Bounds on the addition energy of a 10-site piece of the triangular lattice in the Hubbard model

The sites, with one orbital each, lie on a triangular grid:

     1       2
       3   4   5
 6   7       8
   9  10

The 13 nearest-neighbour bonds are 3–4–5, 6–7, 9–10, 1–3, 2–4, 2–5, 3–7, 4–8, 5–8, 6–9, 7–9 and 7–10. The Hamiltonian is H = −t Σ hᵢⱼ + U Σ nᵢ↑nᵢ↓, where hᵢⱼ = Σσ (c†ᵢσ cⱼσ + h.c.) hops along a bond. Here t = −1 and U = 4, so energies are in units of |t|.

E(N) is the lowest energy of this finite lattice model with N electrons and any spin. We bound Δ = E(10) + E(8) − 2E(9).

Bounds are rounded outwards (lower ones down, upper ones up). Differences and percentages come from the printed numbers.

The one-electron levels are −2.1373, −1.5616, −1.3824, −1, −0.4314, 0 (twice), 1.1010, 2.5616 and 2.8500, so nine free electrons leave an open shell, with one in the orbital at −0.4314. Site by site, the frontier orbital is (0.74, 0.09, −0.32, −0.30, 0.26, 0.09, −0.30, 0.09, 0.26, 0.09) at −0.4314.

energy | N = 8 | N = 9 | N = 10 | second difference
free electrons | −12.1626 | −12.5940 | −13.0254 | 0.0000
least interaction energy | 0 | 0 | 0 | 0
best determinant found (upper bounds) | −6.865 | −5.937 | −4.989 | 0.020
Lanczos vector (upper bounds) | −7.838 | −6.837 | −5.805 | 0.031

The Lanczos vectors have spins 1, 1/2 and 0. To prove Δ > 0, lower bounds on E(8) and E(10) must add up to more than 2×(−6.837) = −13.674. For each N we minimize ⟨H⟩ over moments for which ⟨A†B⟩ is a positive semidefinite matrix and ⟨A†(Σnᵢ − N)⟩ = 0, averaging over the eight permutations of the sites that preserve H, and verify the dual solution in interval arithmetic. For N = 9 every multiplet has a member with total Sᶻ = ½, so that is fixed too. Rung 0 draws A and B from 1, cᵢσ, nᵢ, nᵢ↑nᵢ↓, cᵢ↑cᵢ↓ and the spins Sᵢ, and each later rung adds a family, all together with adjoints, spin-rotated images and i ↔ j.

rung | added | most moments | seconds | E(8) ≥ | E(9) ≥ | E(10) ≥ | Δ ≥ | Δ ≤
0 | – | 224 | 0.2 | −11.953 | −12.028 | −12.028 | −10.307 | 10.413
1 | nᵢ↓cᵢ↑ on the 10 sites | 318 | 0.2 | −9.086 | −8.515 | −7.457 | −2.869 | 3.387
2 | Sᶻᵢcⱼ↑ + S⁻ᵢcⱼ↓ on the 13 bonds | 719 | 0.8 | −8.258 | −7.558 | −6.359 | −0.943 | 1.473
3 | Sᶻᵢcₖ↑ + S⁻ᵢcₖ↓ on the 11 pairs i, k two bonds apart | 1314 | 2.9 | −8.118 | −7.319 | −6.024 | −0.468 | 0.995
4 | c†ⱼ↓cᵢ↑cᵢ↓ on the 13 bonds | 2082 | 8.0 | −8.082 | −7.263 | −5.984 | −0.392 | 0.883
5 | c†c and cc on all 45 pairs (the D, Q and G conditions) | 3481 | 35 | −7.984 | −7.165 | −5.929 | −0.239 | 0.687
6 | nᵢcⱼ↑ on the 13 bonds | 4338 | 35 | −7.949 | −7.110 | −5.908 | −0.183 | 0.577

No rung decides the sign of Δ, which the trial states put at 0.031. The last brackets on the three energies are 0.111, 0.273 and 0.103 wide, which makes that on Δ 0.760 wide, or 2452% of the trial states' |Δ|.

Rung 4 gives these bounds when it is told less about the sector.

rung 4 with | E(8) ≥ | E(9) ≥ | E(10) ≥ | Δ ≥ | Δ ≤
no condition on Sᶻ | −8.082 | −7.277 | −5.984 | −0.392 | 0.911
only ⟨Σnᵢ⟩ = N | −8.083 | −7.277 | −5.984 | −0.393 | 0.911

These are some of the last rung's uncertified moments, with the symmetry-averaged trial states' in brackets.

moment | N = 8 | N = 9 | N = 10
⟨n₁⟩ | 0.881 (0.918) | 0.933 (0.938) | 0.983 (0.978)
⟨n₂⟩ | 0.745 (0.722) | 0.884 (0.886) | 1.024 (1.043)
⟨n₃⟩ | 0.831 (0.861) | 0.877 (0.889) | 0.958 (0.953)
⟨n₄⟩ | 0.831 (0.841) | 0.908 (0.907) | 0.988 (0.971)
⟨n₅⟩ | 0.822 (0.826) | 0.919 (0.908) | 0.993 (0.977)
Σ⟨nᵢ↑nᵢ↓⟩ | 0.447 (0.501) | 0.627 (0.685) | 0.895 (0.881)

Around other electron numbers, rung 4 gives:

N | E(N) ≥ | E(N) ≤ | Δ ≥ | trial Δ | Δ ≤
5 | −7.603 | −7.431 | – | – | –
6 | −8.229 | −8.031 | 0.084 | 0.412 | 0.808
7 | −8.375 | −8.219 | 0.127 | 0.569 | 0.881
8 | −8.082 | −7.838 | 0.038 | 0.620 | 1.108
9 | −7.263 | −6.837 | −0.392 | 0.031 | 0.883
10 | −5.984 | −5.805 | 0.426 | 1.084 | 1.442
11 | −3.921 | −3.689 | 0.012 | 0.295 | 0.759
12 | −1.382 | −1.278 | 0.667 | 1.038 | 1.246
13 | 2.032 | 2.171 | – | – | –